Two equal rooms joined by three doors

The hard box 0 < x < 18, 0 < y < 10 has a thin hard wall at x = 9, open for 0 < y < 1, 2 < y < 4 and 5 < y < 9. Bound the lowest levels of the continuum −∇².

Bounds, including those on the lowest level's shift, are rounded outwards (lower ones down, upper ones up). Gaps and the shift come from the printed numbers.

Without the wall, the first levels are 53π²/4050 = 0.1292 and 181π²/8100 = 0.220543. With the doors shut, the first is 181π²/8100 = 0.220543. At energy E, the mode sin qy with q = mπ/10 has κ = √(q² − E), and with unit value at the wall and zero at both ends, its slope drops there by D = 2κ coth 9κ.

Weinstein's method lowers the levels by relaxing ψ = 0 on the wall to the single condition ∫gψ dy = 0. Take g = 2 on (1, 1.25), 2 on (1.25, 1.75), 6 on (1.75, 2), 9 on (4, 4.25), 5 on (4.25, 4.75), 12 on (4.75, 5), 7 on (9, 9.25) and 1 on (9.25, 10), so that G = ∫g sin qy dy = [2 cos(q) + 4 cos(7q/4) − 6 cos(2q) + 9 cos(4q) − 4 cos(17q/4) + 7 cos(19q/4) − 12 cos(5q) + 7 cos(9q) − 6 cos(37q/4) − cos(10q)]/q. At E = 0.187:

m | κ | D | G | G²/D ≤
1 | 0.29716i | −1.1783 | 9.6511 | −79.04
2 | 0.45583 | 0.9122 | 3.606 | 14.26
3 | 0.8374 | 1.675 | −2.285 | 3.12
4 | 1.180 | 2.360 | −3.307 | 4.64
5 | 1.510 | 3.020 | 8.648 | 24.77
6 | 1.8347 | 3.669 | 2.840 | 2.20
7 | 2.156 | 4.312 | −2.124 | 1.05
8 | 2.476 | 4.952 | −8.713 | 15.34
9 | 2.794 | 5.588 | 0.925 | 0.16
10 | 3.1117 | 6.223 | 1.3665 | 0.31

The later terms add at most 10.06, for a total of at most −3.13. A negative total means that the constraint removes the one level below E, so λ₁ ≥ 0.187. From above, let ψ solve −∇²ψ = Eψ in each room. Across the doors it is piecewise linear, with 0 at the ends and 0 at 0.5, 2 at 2.5, 3 at 3, 3 at 3.5, 5 at 5.5, 6 at 7 and 3 at 8.5. Its transform is F = [−4 sin(2q) + 2 sin(5q/2) + 2 sin(3q) + 6 sin(7q/2) − 6 sin(4q) − 10 sin(5q) + 28/3 sin(11q/2) + 8/3 sin(7q) + 4 sin(17q/2) − 6 sin(9q)]/q². At E = 0.192:

m | κ | D | F | F²D ≤
1 | 0.30546i | −1.476 | 16.804 | −416.7
2 | 0.45032 | 0.9012 | −9.383 | 79.4
3 | 0.8344 | 1.669 | 2.725 | 12.4
4 | 1.178 | 2.356 | 3.438 | 27.9
5 | 1.5084 | 3.017 | −6.847 | 141.5
6 | 1.8333 | 3.667 | −1.742 | 11.2
7 | 2.155 | 4.310 | 1.347 | 7.9
8 | 2.475 | 4.950 | 3.954 | 77.4
9 | 2.7933 | 5.587 | −0.430 | 1.1
10 | 3.111 | 6.222 | −0.946 | 5.6

The later terms add at most 50.7, for a total of at most −1.6. This has the sign of ∫|∇ψ|² − Eψ², so λ₁ ≤ 0.192. With several functions of each kind the sums become matrices, whose negative eigenvalues count the levels. The first row below starts afresh, with a constant g on each piece of wall and a single hat function in each door, and later rows subdivide these, most finely near the wall's tips. Levels that the first row already fixes to within 0.05% are left out.

functions g, ψ | λ₁ | λ₃ | λ₄ | λ₅ | λ₁'s gap/shift | time
3, 3 | 0.185 to 0.199 | 0.430 to 0.460 | 0.501 to 0.517 | 0.5166 to 0.5213 | 45% | 0.2 s
11, 12 | 0.1879 to 0.1906 | 0.4370 to 0.4425 | 0.5052 to 0.5098 | 0.5166 to 0.5167 | 8.6% | 0.2 s
22, 25 | 0.18877 to 0.18942 | 0.4386 to 0.4399 | 0.5067 to 0.5080 | 0.5166 to 0.5167 | 2.1% | 0.4 s
49, 52 | 0.189041 to 0.189104 | 0.4390 to 0.4393 | 0.5072 to 0.5074 | 0.5166 to 0.5167 | 0.20% | 0.8 s

The shift of λ₁ from the shut room is 0.03143 to 0.03151, and the table divides by the first. This shift is also the splitting from the lowest odd state, since that ignores the doors.